Two equal rooms joined by one door

The hard box 0 < x < 12, 0 < y < 12 has a thin hard wall at x = 6, open for 0 < y < 5. Bound the lowest levels of the continuum −∇².

Bounds, including those on the lowest level's shift, are rounded outwards (lower ones down, upper ones up). Gaps and the shift come from the printed numbers.

Without the wall, the first levels are π²/72 = 0.1371 and 5π²/144 = 0.342695. With the door shut, the first is 5π²/144 = 0.342695. At energy E, the mode sin qy with q = mπ/12 has κ = √(q² − E), and with unit value at the wall and zero at both ends, its slope drops there by D = 2κ coth 6κ.

Weinstein's method lowers the levels by relaxing ψ = 0 on the wall to the single condition ∫gψ dy = 0. Take g = 12 on (5, 5.25) and 1 on (5.25, 12), so that G = ∫g sin qy dy = [12 cos(5q) − 11 cos(21q/4) − cos(12q)]/q. At E = 0.256:

m | κ | D | G | G²/D ≤
1 | 0.43297i | −1.4323 | 7.4860 | −39.12
2 | 0.13474 | 0.4030 | −2.348 | 13.69
3 | 0.6007 | 1.203 | −1.749 | 2.55
4 | 0.9169 | 1.834 | −2.653 | 3.84
5 | 1.2073 | 2.415 | 2.632 | 2.87
6 | 1.487 | 2.974 | 2.043 | 1.41
7 | 1.7614 | 3.523 | 0.108 | 0.01
8 | 2.0324 | 4.065 | −3.342 | 2.75
9 | 2.301 | 4.602 | −0.553 | 0.07
10 | 2.5686 | 5.137 | 1.980 | 0.77

The later terms add at most 10.82, for a total of at most −0.34. A negative total means that the constraint removes the one level below E, so λ₁ ≥ 0.256. From above, let ψ solve −∇²ψ = Eψ in each room. Across the door it is piecewise linear, with 0 at the ends and 3 at 2.5 and 2 at 4.5. Its transform is F = [17/10 sin(5q/2) + 7/2 sin(9q/2) − 4 sin(5q)]/q². At E = 0.275:

m | κ | D | F | F²D ≤
1 | 0.45438i | −2.0609 | 5.9057 | −71.87
2 | 0.02906i | 0.3299 | 7.722 | 19.68
3 | 0.5847 | 1.1715 | 4.9601 | 28.83
4 | 0.9064 | 1.813 | 0.742 | 1.00
5 | 1.1994 | 2.399 | −1.515 | 5.51
6 | 1.4807 | 2.961 | −1.105 | 3.62
7 | 1.756 | 3.512 | 0.153 | 0.09
8 | 2.0277 | 4.055 | 0.454 | 0.84
9 | 2.297 | 4.594 | −0.190 | 0.17
10 | 2.565 | 5.130 | −0.589 | 1.78

The later terms add at most 10.29, for a total of at most −0.06. This has the sign of ∫|∇ψ|² − Eψ², so λ₁ ≤ 0.275. With several functions of each kind the sums become matrices, whose negative eigenvalues count the levels. The first row below starts afresh, with a constant g on each piece of wall and a single hat function in each door, and later rows subdivide these, most finely near the wall's tips. Levels that the first row already fixes to within 0.05% are left out.

functions g, ψ | λ₁ | λ₃ | λ₅ | λ₁'s gap/shift | time
1, 1 | 0.227 to 0.290 | 0.441 to 0.471 | 0.685 to 0.786 | 88% | 0.1 s
4, 3 | 0.2683 to 0.2740 | 0.4578 to 0.4674 | 0.772 to 0.785 | 8.0% | 0.1 s
8, 7 | 0.27045 to 0.27145 | 0.4643 to 0.4654 | 0.7771 to 0.7792 | 1.4% | 0.2 s
16, 15 | 0.27087 to 0.27100 | 0.4649 to 0.4651 | 0.7782 to 0.7785 | 0.18% | 0.2 s

The shift of λ₁ from the shut room is 0.07169 to 0.07183, and the table divides by the first. This shift is also the splitting from the lowest odd state, since that ignores the door.